A ±J spin glass on the NbO net, repeating every 24 sites

The infinite NbO net consists of the integer points (x, y, z) with one or two odd coordinates, with metric R² = x² + y² + z². Spins σ = ±1 have H = −Σ J σσ′, with bonds on the pairs at R² = 1. The couplings have periods (2,2,2), (2,−2,2) and (−2,2,2). A cell's sites are a (1,0,0), b (0,1,0), c (2,−1,1), d (0,0,1), e (1,0,1), f (0,1,1), g (2,1,1), h (−1,2,1), i (1,2,1), j (1,−1,2), k (1,0,2), l (3,0,2), m (−1,1,2), n (0,1,2), o (1,1,2), p (2,1,2), q (1,2,2), r (0,3,2), s (0,0,3), t (2,0,3), u (2,1,3), v (0,2,3), w (1,2,3), x (1,1,4). Two letters name a bond, which may cross into the next cell. Unless listed, J = 1.

Sample 1: J = −1 on ax, bf, cn, dw, ek, iq, it.
Sample 2: J = −1 on bc, gv, ht, iq, is, ko, lm, lx, mn, oq.
Sample 3: J = −1 on am, hs, iq, it, ru.
Sample 4: J = −1 on am, bx, cn, gv, hk, il, iq, mn, op, pu, ru, rx, vw.

Bound each sample's ground-state energy per cell, E₀, over all configurations of the infinite lattice.

Per cell, E = −S + 2W, where S is the sum of the strengths |J|, and W is that sum over the broken (positive) terms. A loop with a negative product of J is frustrated: it must break a bond. If such loops are weighted so that those through each term add to at most its strength, their total weight is at most W. Those tried here repeat no letter, and loops must close in the infinite lattice.

Sample 1 has S = 48. Its shortest candidates have 6 terms (aevcnm, aevgrx, ahscbx, ahturx, bcsiqj, bcvekj, bfthkj, cnmlis, cnokhs, cnoqwv, dekjru, dekonf, dfnmlw, dupoqw, durxlw, ekopgv, gpoqis, ilmput), and the best weights give W ≥ 7.
The certificate puts weight 1 on ahscbx, aevcnm, bfthkj, dekonf, durxlw, gpoqis, ilmput. So E₀ ≥ −48 + 2·7 = −34.
Setting σ = +1 on the whole cell breaks ax, bf, cn, dw, ek, iq, it, so W = 7 and E₀ = −34. A ground state can break terms with spare strength only at zero density, and here these are gr, gv, jq, jr, qw, vw.

Sample 2 has S = 48. Its shortest candidates have 6 terms (aevcnm, aevgrx, ahscbx, ahturx, bcsiqj, bcvekj, bfthkj, bftilx, cnmlis, cnokhs, cnoqwv, dekonf, dupoqw, durxlw, gpoqis, grjqwv, ilmput, iqjrut), and the best weights give W ≥ 8.
The certificate puts weight 1 on ahscbx, aevcnm, bfthkj, dekonf, durxlw, grjqwv, gpoqis, ilmput. So E₀ ≥ −48 + 2·8 = −32.
Setting σ = +1 only on c, i, l, n, o, v breaks cs, ev, fn, ht, it, lw, op, vw, so W = 8 and E₀ = −32.

Sample 3 has S = 48. Its shortest candidates have 6 terms (aedupm, aevcnm, ahscbx, ahtfnm, ahturx, bcsiqj, bftilx, cnokhs, dekjru, durxlw, gpoqis, grjkhs, ilmput, iqjrut), and the best weights give W ≥ 5.
The certificate puts weight 1 on ahtfnm, cnokhs, dekjru, gpoqis, ilmput. So E₀ ≥ −48 + 2·5 = −38.
Setting σ = +1 on the whole cell breaks am, hs, iq, it, ru, so W = 5 and E₀ = −38. Strength is spare on ae, ax, bc, bf, bj, bx, cv, df, dw, ev, gr, gv, jq, lw, lx, qw, rx, vw.

Sample 4 has S = 48. Its shortest candidates have 6 terms (aedfbx, aevcnm, ahscbx, ahsgpm, bcsiqj, bfthkj, cnmlis, dekjru, dfnmlw, fnoqit, grjkhs, hkoput), and the best weights give W ≥ 5.
The certificate puts weight 1 on ahsgpm, cnmlis, dekjru, fnoqit, hkoput. So E₀ ≥ −48 + 2·5 = −38.
Setting σ = −1 only on b, d, f, g, h, i, l, m, p, v, and reversing all spins with each step of (2,2,2), (2,−2,2) or (−2,2,2), breaks am, cs, de, fn, hk, so W = 5 and E₀ = −38. Strength is spare on ae, ax, bc, bf, bj, bx, cv, df, dw, ev, gr, gv, jq, lw, lx, qw, rx, vw.

All this took 3 s.